Certified correlations of a spin-(1, ½, ½, ½) Heisenberg strip with four sites, one hexagon, one octagon and one pendant spin per cell

Each cell n ∈ ℤ has spins aₙ, bₙ, cₙ and dₙ of lengths 1, ½, ½ and ½ (ħ = 1), and

H = Σₙ [aₙ·bₙ + aₙ·aₙ₊₁ + bₙ·cₙ + cₙ·dₙ + cₙ·cₙ₊₁].

Bound the mean of O = aₙ·aₙ₊₁, averaged over n, in every ground state, and then other correlations.

Bounds, including those on probabilities, are rounded outwards (lower ones down, upper ones up). Widths and probabilities come from the printed bounds.

The spectrum of O runs from −2 to 1. A matrix-product state of bond dimension χ = 48 has energy at most U = −3.0477 per cell. A ground state of H is a trial state for H + tΣₙO, so if that operator's energy is at least L(t), then t⟨O⟩ ≥ L(t) − U.

For t = −1, that operator is the sum of the translates of

K = 0.25 a₁·b₁ + 0.75 a₂·b₂ + 0.5 b₁·c₁ + 0.5 b₂·c₂ + c₁·d₁ + c₁·c₂.

The lowest sectors of K begin at −2.134 for total spin ½, −2.095 for 3/2 and −1.786 for 5/2. So ⟨O⟩ ≤ (−2.134 + 3.0477)/(−1) ≤ −0.913.

Averaged over translations, any state's density matrix on the consecutive sites a₁, b₁, c₁, d₁, a₂, b₂, c₂, d₂, a₃ (written a₁…a₃) has equal marginals on its first and last five spins. Minimizing the energy over all such matrices, at round values of t picked with hindsight from the optimization below, gives:

t | L(t) | ⟨O⟩
−2 | −2.839 | ≤ −0.104
−1 | −2.087 | ≤ −0.960
−0.5 | −2.636 | ≤ −0.823
2 | −6.067 | ≥ −1.510
5 | −10.442 | ≥ −1.479
10 | −17.863 | ≥ −1.482

With t optimized for each side, and shown rounded, the interval closes as follows. A longer cluster gave a lower L(0) and is left out. Each row rests on separate certificates, which are not printed. At infinite t, H drops out, which leaves a bound on O alone, such as an end of its spectrum. Widths are fractions of the operator's spectral range.

best cluster tried of each length, by L(0) | L(0) | best t (lower, upper) | ⟨O⟩ | width | time
a₁…c₂ | −3.638 | ∞, −1.011 | −2 to −0.916 | 36% | 0.2 s
a₁…d₂ | −3.637 | ∞, −1.012 | −2 to −0.954 | 35% | 0.3 s
a₁…a₃ | −3.270 | 5.8, −1.0 | −1.479 to −0.960 | 17% | 0.8 s

Without any U, a₁…a₃ allows −1.501 to 1; with U = −2.24999 (χ = 1), −1.501 to −0.171; with U = −2.655 (χ = 2), −1.501 to −0.571; with U = −2.978 (χ = 4), −1.489 to −0.891; with U = −3.017 (χ = 8), −1.484 to −0.930.

The same method bounds other means. The last two columns, from the density matrix that gives L(0) and from the trial state, are uncertified.

operator | spectral range | proved on a₁…a₃ | width | at L(0) | trial state
aₙ·bₙ | 1.5 | −0.992 to −0.331 | 44% | −0.772 | −0.745
aₙ·aₙ₊₁ | 3 | −1.479 to −0.960 | 17% | −1.320 | −1.226
bₙ·cₙ | 1 | −0.560 to 0.079 | 64% | −0.260 | −0.310
cₙ·dₙ | 1 | −0.731 to −0.038 | 69% | −0.467 | −0.523
cₙ·cₙ₊₁ | 1 | −0.728 to −0.030 | 70% | −0.450 | −0.245
dₙ·aₙ₊₁ | 1.5 | −0.442 to 0.5 | 63% | 0.311 | 0.317
aₙ·cₙ | 1.5 | −0.209 to 0.496 | 47% | 0.280 | 0.330
bₙ·dₙ | 1 | −0.241 to 0.25 | 49% | 0.197 | 0.212
cₙ·aₙ₊₁ | 1.5 | −0.631 to 0.205 | 56% | −0.267 | −0.292

These averages over n have consequences. The spins aₙ and bₙ add up to ½ with mean probability 55.4 to 99.5%. The signs of ⟨bₙ·cₙ⟩, ⟨dₙ·aₙ₊₁⟩, ⟨aₙ·cₙ⟩, ⟨bₙ·dₙ⟩ and ⟨cₙ·aₙ₊₁⟩ stay open.